Combining N-representability conditions on a budget: 6 electrons in 6 orbitals of formyl fluoride with the three bonds at C each 16° out of plane

Formyl fluoride (CHFO, SMILES O=CF), with the three bonds at C each 16° out of plane. Bond lengths in Å: O–C 1.17; C–F 1.34; C–H 1.10. We keep 6 electrons in 6 localized RHF/6-31G* orbitals, and freeze the other 18. Filled in the mean field: 1 = σ(C–F), 2 = σ(C–H), 3 = π(O–C). Empty: 4 = π*(O–C), 5 = σ*(C–H), 6 = σ*(C–F).

H = Σ h_pq E_pq + ½ Σ (pq|rs)(E_pq E_rs − δ_qr E_ps), where E_pq = a_p†a_q + b_p†b_q, and a and b annihilate up and down electrons. Our bounds are for this finite model, defined by these rounded integrals, with h_pq = h_qp, (pq|rs) = (qp|rs) = (rs|pq) and all others zero. Repulsion integrals under 12 were replaced by their mean field. All energies are in millihartree.
h11 = −3631, h22 = −3032, h33 = −2599, h44 = −2429, h55 = −2092, h66 = −2419, h12 = −173, h13 = 8, h14 = −17, h15 = −11, h16 = −107, h23 = 37, h24 = −56, h25 = −334, h26 = −99, h34 = 243, h35 = 3, h36 = −23, h45 = 99, h46 = 18, h56 = −19
(11|11) = 945, (11|22) = 402, (11|33) = 349, (11|44) = 433, (11|55) = 396, (11|66) = 704, (22|22) = 712, (22|33) = 369, (22|44) = 445, (22|55) = 643, (22|66) = 453, (33|33) = 596, (33|44) = 539, (33|55) = 363, (33|66) = 418, (44|44) = 565, (44|55) = 429, (44|66) = 490, (55|55) = 636, (55|66) = 442, (66|66) = 645
(14|14) = 12, (15|15) = 14, (16|16) = 173, (23|23) = 15, (24|24) = 36, (25|25) = 157, (26|26) = 28, (34|34) = 160, (36|36) = 13, (45|45) = 23, (46|46) = 29, (56|56) = 28
(11|12) = 27, (11|14) = 17, (11|15) = −34, (11|16) = −142, (11|24) = 14, (11|25) = 82, (11|26) = 49, (11|34) = −81, (11|36) = 12, (11|45) = 20, (11|56) = 50, (22|15) = 30, (22|16) = 72, (22|23) = −13, (22|24) = 28, (22|25) = 29, (22|34) = −95, (22|35) = 15, (22|46) = 19, (33|16) = 60, (33|25) = 71, (33|34) = 86, (33|35) = −18, (33|56) = −33, (44|16) = 67, (44|25) = 103, (44|56) = −18, (55|15) = 28, (55|16) = 66, (55|23) = −12, (55|24) = 22, (55|34) = −81, (55|35) = 13, (55|46) = 14, (66|12) = 19, (66|15) = −17, (66|16) = −18, (66|25) = 107, (66|26) = 24, (66|34) = −75, (66|45) = 19, (66|56) = 15
(12|25) = 16, (12|26) = 14, (14|46) = 13, (15|16) = 26, (16|25) = 31, (16|34) = −22, (16|56) = −21, (23|24) = −22, (23|25) = 15, (23|45) = −14, (24|35) = −13, (24|45) = 24, (24|46) = 13, (25|34) = −36, (26|56) = 22, (34|56) = −12, (35|45) = −13, (36|46) = −15

What is the best lower bound on the energy E of the lowest singlet that we can find, if the conditions that we add to P, Q and G may cost 2500 in all? The variational 2-RDM (two-electron reduced density matrix) lower bound, or bootstrap, is a semidefinite program. Its unknowns are the one- and two-body moments (expectation values), and it minimizes ⟨H⟩ under conditions that the true state meets. The moments that it finds, the minimizer, need not be those of any state. They can be taken real, and averaged over spin rotations. We start with the sum rules ⟨N⟩ = 6, ⟨E_pq N⟩ = 6⟨E_pq⟩ and ⟨S²⟩ = 0, and with ⟨O†O⟩ ≥ 0 for every O that removes two electrons (the P condition), adds two (Q) or moves one (G).

For orbital 1, say, α1 = a1†a1, β1 = b1†b1, α1′ = 1 − α1, n1 = E11, m1 = 2 − n1, S1 is its spin, and z1 and d1 project on zero and double occupation. A configuration lists the number of electrons in each orbital. The upper bound comes from a trial state, here the lowest singlet eigenvector, at −11883.247. Its main configurations, with their weights rounded down, are 222000 94.7%, 220200 3.3%, 202020 0.76%, 022002 0.45%, 211110 0.20%, 221100 0.16%. Numbers are computed in floating point unless they are called proved. Proved bounds are rounded outwards. Unproved energies and gains can be off by 1 in their last digit, as we round them so that they add up. Working uses the printed numbers, an expectation value given without working uses the unrounded moments, and a 0 may be a small number rounded.

P, Q and G give −11887.229, which leaves a gap of 3.982. We show a few of the moments, rounded, in units of 10⁻⁴. We mostly pick ones that differ a lot from the trial state's, or that a test below depends on.
moment | meaning | trial state | minimizer
m1n4 | holes in σ(C–F) times electrons in π*(O–C) | 12 | 159
m2n5 | holes in σ(C–H) times electrons in σ*(C–H) | 351 | 433
m3n5 | holes in π(O–C) times electrons in σ*(C–H) | 53 | 147
m3n6 | holes in π(O–C) times electrons in σ*(C–F) | 15 | 165
n4n6 | electrons in π*(O–C) times electrons in σ*(C–F) | 12 | 161
E43² | a pair from π(O–C) to π*(O–C) | −3589 | −3665
E52² | a pair from σ(C–H) to σ*(C–H) | −1774 | −1934
Against the trial state, the minimizer changes the terms of H that move no electrons by +5.42. Among the others, it saves most on moving a pair from σ(C–H) to σ*(C–H) (−2.50), then a pair from π(O–C) to π*(O–C) (−1.22), then two electrons from σ(C–H) and π(O–C) to π*(O–C) and σ*(C–H) (−0.91).
With K = n4 + n5 + n6 electrons excited, ⟨K(K − 1)⟩/⟨K⟩ would be 1 for double excitations alone. It is 1.03 in the trial state and 1.60 in the minimizer, whose excitations come in larger bunches.

Erdahl's T1 condition is ⟨O†O + OO†⟩ ≥ 0 for any sum O of products of three annihilators. The three-body terms cancel. T2 is like T1, but for products of a creator followed by two annihilators. The negative eigenvalues of the whole T1 matrix, over spin orbitals, add up to −999 in those units, with most weight on products of the orbitals 235 (9%), 345 (8%), 245 (7%) and 146 (7%). Those of T2 add up to −4988, led by 4†36 (4%), 4†25 (4%), 2†34 (3%) and 3†25 (3%).

To find the numbered tests, we scan thousands of simple inequalities at the minimizer, and pick a few that it breaks, favouring short ones with a large estimated gain.

(1) This tests the amplitude for moving two electrons from σ(C–H) and π(O–C) to π*(O–C) and σ*(C–H) with the T1 operators u = a3a4b5, v = a2a5b5 and w = a2a3b3, writing (u,v) for ⟨u†v + vu†⟩.
(u,u) = ⟨α3α4β5 + α3′α4′β5′⟩ = ⟨½ m3 − ¼ m3n4 − ¼ m3n5 + ¼ n4n5 + ⅓ S3·S4 − ⅓ S3·S5 − ⅓ S4·S5⟩ = ½(766) − ¼(1484) − ¼(147) + ¼(129) + ⅓(−17) − ⅓(3) − ⅓(−17) = 6.5
(v,v) = ⟨α2α5β5 + α2′α5′β5′⟩ = ⟨½ m2 + d5 − ½ m2n5⟩ = ½(236) + 102 − ½(433) = 3.5
(w,w) = ⟨α2α3β3 + α2′α3′β3′⟩ = ⟨1 − ½ m2 − m3 + z3 + ½ m2m3⟩ = 10000 − ½(236) − 766 + 366 + ½(145) = 9554.5
(u,v) = ⟨a2†a5†a4a3⟩ = ⟨⅙ E23E54 − ⅙ E53E24⟩ = ⅙(25) − ⅙(−3) ≈ 4.7
(u,w) = ⟨−a4†b5†b3a2⟩ = ⟨−⅓ E42E53 − ⅙ E52E43⟩ = −⅓(560) − ⅙(612) ≈ −289
(v,w) = ⟨a5†b5†b3a3⟩ = ⟨½ E53²⟩ = ½(433) = 216.5
For O = 20u − 17v + w, (O,O) = 400(6.5) + 289(3.5) + 9554.5 − 680(4.7) + 40(−289) − 34(216.5) = −8951, which is impossible. The trial state gives 5673.

(2) This tests the amplitude for moving two electrons from σ(C–H) and π*(O–C) to π(O–C) and σ*(C–H) with the T1 operators u = a2b3a5, v = b2a3a5 and w = a2b2a4.
(u,u) = ⟨α2β3α5 + α2′β3′α5′⟩ = ⟨½ n5 + ¼ m2m3 − ¼ m2n5 − ¼ m3n5 − ⅓ S2·S3 + ⅓ S2·S5 − ⅓ S3·S5⟩ = ½(232) + ¼(145) − ¼(433) − ¼(147) − ⅓(−11) + ⅓(−5) − ⅓(3) = 8.25
(v,v) = ⟨β2α3α5 + β2′α3′α5′⟩ = ⟨½ n5 + ¼ m2m3 − ¼ m2n5 − ¼ m3n5 − ⅓ S2·S3 − ⅓ S2·S5 + ⅓ S3·S5⟩ = ½(232) + ¼(145) − ¼(433) − ¼(147) − ⅓(−11) − ⅓(−5) + ⅓(3) ≈ 13.6
(w,w) = ⟨α2β2α4 + α2′β2′α4′⟩ = ⟨½ n4 + z2 − ½ m2n4⟩ = ½(771) + 109 − ½(146) = 421.5
(u,v) = ⟨−a2†b3†b2a3⟩ = ⟨⅔ S2·S3⟩ = ⅔(−11) ≈ −7.3
(u,w) = ⟨a5†b3†b2a4⟩ = ⟨⅓ E32E54 + ⅙ E52E34⟩ = ⅓(341) + ⅙(−180) ≈ 84
(v,w) = ⟨−a3†a5†a4a2⟩ = ⟨−⅙ E32E54 + ⅙ E52E34⟩ = −⅙(341) + ⅙(−180) ≈ −87
For O = 3u − 2v − w, (O,O) = 9(8.25) + 4(13.6) + 421.5 − 12(−7.3) − 6(84) + 4(−87) ≈ −214, which is impossible. The trial state gives 136.

T2′ extends T2 by letting each of its two squares add its own single annihilators, on any of the same orbitals, to O. Braces limit O to some orbitals. Three sets in braces give the orbitals for each of O's three factors. Doublet or quartet limits O to that spin. We can ask that a few orbitals have a positive reduced density matrix, with only the electron numbers and spins that the other orbitals can complete. Its higher moments are new unknowns, shared with any other condition on those orbitals.
A condition's cost is its number of Lagrange multipliers: one for an equation or inequality, and r(r + 1)/2 for each spin block with r rows, which makes 2034 for P, Q and G. Its least eigenvalue is that of its matrix at the current minimizer, in the moments' units, with a row for each distinct product of operators. Its gain is the rise in the bound when we add it and solve again. A density matrix has a row for each allowed state. Higher moments are chosen to make the least eigenvalue as large as possible, even where kept conditions share them.
These are the candidates, each tried on its own. Some come from the tests. The others are of types drawn at random, with any orbitals picked from many choices for a large estimated gain, at this minimizer or at the one with another candidate added.
condition | cost | least eigenvalue | gain
(a) (1) with any coefficients | 6 | −13 | 0.273
(b) (2) with any coefficients | 6 | −15 | 0.132
(c) quartet T1 | 210 | −14 | 0.365
(d) T2′ on {3,4,5} | 606 | −15 | 0.471
(e) T1 on {1,2,5}{1,2,3,4}{1,3,4,5} | 796 | −30 | 2.254
(f) density matrix of {2,3,4,5} | 860 | −1.2 | 2.229
(g) T1 on {1,2,3,4,6} | 875 | −28 | 0.749
(h) doublet T1 on {2,5}{1,3,4,5,6}{2,3,4,5,6} | 1176 | −35 | 2.895

Do the gains add? We try some pairs.
conditions | cost | sum of their gains | gain together
(a) and (b) | 12 | 0.405 | 0.308
(a) and (e) | 802 | 2.527 | 2.254
(a) and (h) | 1182 | 3.168 | 2.895
(b) and (c) | 216 | 0.497 | 0.652
(b) and (e) | 802 | 2.386 | 2.254
(b) and (f) | 866 | 2.361 | 2.229
(b) and (h) | 1182 | 3.027 | 2.895
(c) and (d) | 816 | 0.836 | 0.868
(c) and (f) | 1070 | 2.594 | 2.542
(c) and (g) | 1085 | 1.114 | 1.041
(d) and (f) | 1466 | 2.700 | 2.229
(d) and (g) | 1481 | 1.220 | 1.015
Of these pairs, (d) and (f) overlap most, by 0.471. (b) and (c) help each other most, by 0.155.

These are all the combinations that fit the budget and leave no room for another candidate.
conditions | cost | sum of their gains | gain together
(a), (b), (c), (d), (e) and (f) | 2484 | 5.724 | 2.752
(a), (b), (c), (d), (e) and (g) | 2499 | 4.244 | 2.777
(a), (b), (c), (d) and (h) | 2004 | 4.136 | 2.967
(a), (b), (c), (e) and (h) | 2194 | 5.919 | 2.988
(a), (b), (c), (f) and (g) | 1957 | 3.748 | 2.967
(a), (b), (c), (f) and (h) | 2258 | 5.894 | 3.093
(a), (b), (c), (g) and (h) | 2273 | 4.414 | 3.192
(a), (b), (d), (f) and (g) | 2353 | 3.854 | 2.763
We keep (a), (b), (c), (g) and (h). Adding up the separate gains would have chosen (a), (b), (c), (e) and (h), and lost 0.204.

The gap is now 0.790. What is still wrong with the minimizer?
moment | meaning | trial state | minimizer
m1n4 | holes in σ(C–F) times electrons in π*(O–C) | 12 | 68
m3n6 | holes in π(O–C) times electrons in σ*(C–F) | 15 | 65
n4n6 | electrons in π*(O–C) times electrons in σ*(C–F) | 12 | 69
E61² | a pair from σ(C–F) to σ*(C–F) | −1377 | −1399
E52E43 | electrons from σ(C–H) to σ*(C–H) and from π(O–C) to π*(O–C) | 583 | 622
Against the trial state, the minimizer changes the terms of H that move no electrons by +1.75. Among the others, it saves most on moving a pair from σ(C–F) to σ*(C–F) (−0.37), then two electrons from σ(C–H) and π(O–C) to π*(O–C) and σ*(C–H) (−0.29), then two electrons from σ(C–F) and π(O–C) to π*(O–C) and σ*(C–F) (−0.24).
⟨K(K − 1)⟩/⟨K⟩ is 1.20, against 1.03 in the trial state.

The negative eigenvalues of T1 add up to −56, led by 156 (9%), 146 (9%), 345 (9%) and 346 (8%). Those of T2 add up to −479, led by 4†34 (5%), 6†16 (5%), 5†34 (3%) and 3†34 (3%).

Leaving out each addition in turn would lose 0.000, 0.000, 0.057, 0.239 and 1.882. So (1) with any coefficients, for one, could now be dropped. For comparison, P, Q and G would leave 0.467 with all of T1 at a cost of 2695, or 0.028 with all of T2′ at a cost of 30201.

For the conditions that we kept, the Lagrange multipliers write H as a constant plus terms with nonnegative expectation values (a sum-of-squares certificate, too long to print). Rounding them and the trial state, checking in exact arithmetic and rounding the result outwards proves −11884.038 ≤ E ≤ −11883.247.
Evaluating the certificate in the trial state shows where the remaining gap is, rounded so as to add up: 0.023 in P, 0.061 in Q, 0.293 in G, 0.052 in quartet T1, 0.107 in T1 on {1,2,3,4,6} and 0.254 in doublet T1 on {2,5}{1,3,4,5,6}{2,3,4,5,6}. The other conditions have under 0.001 each.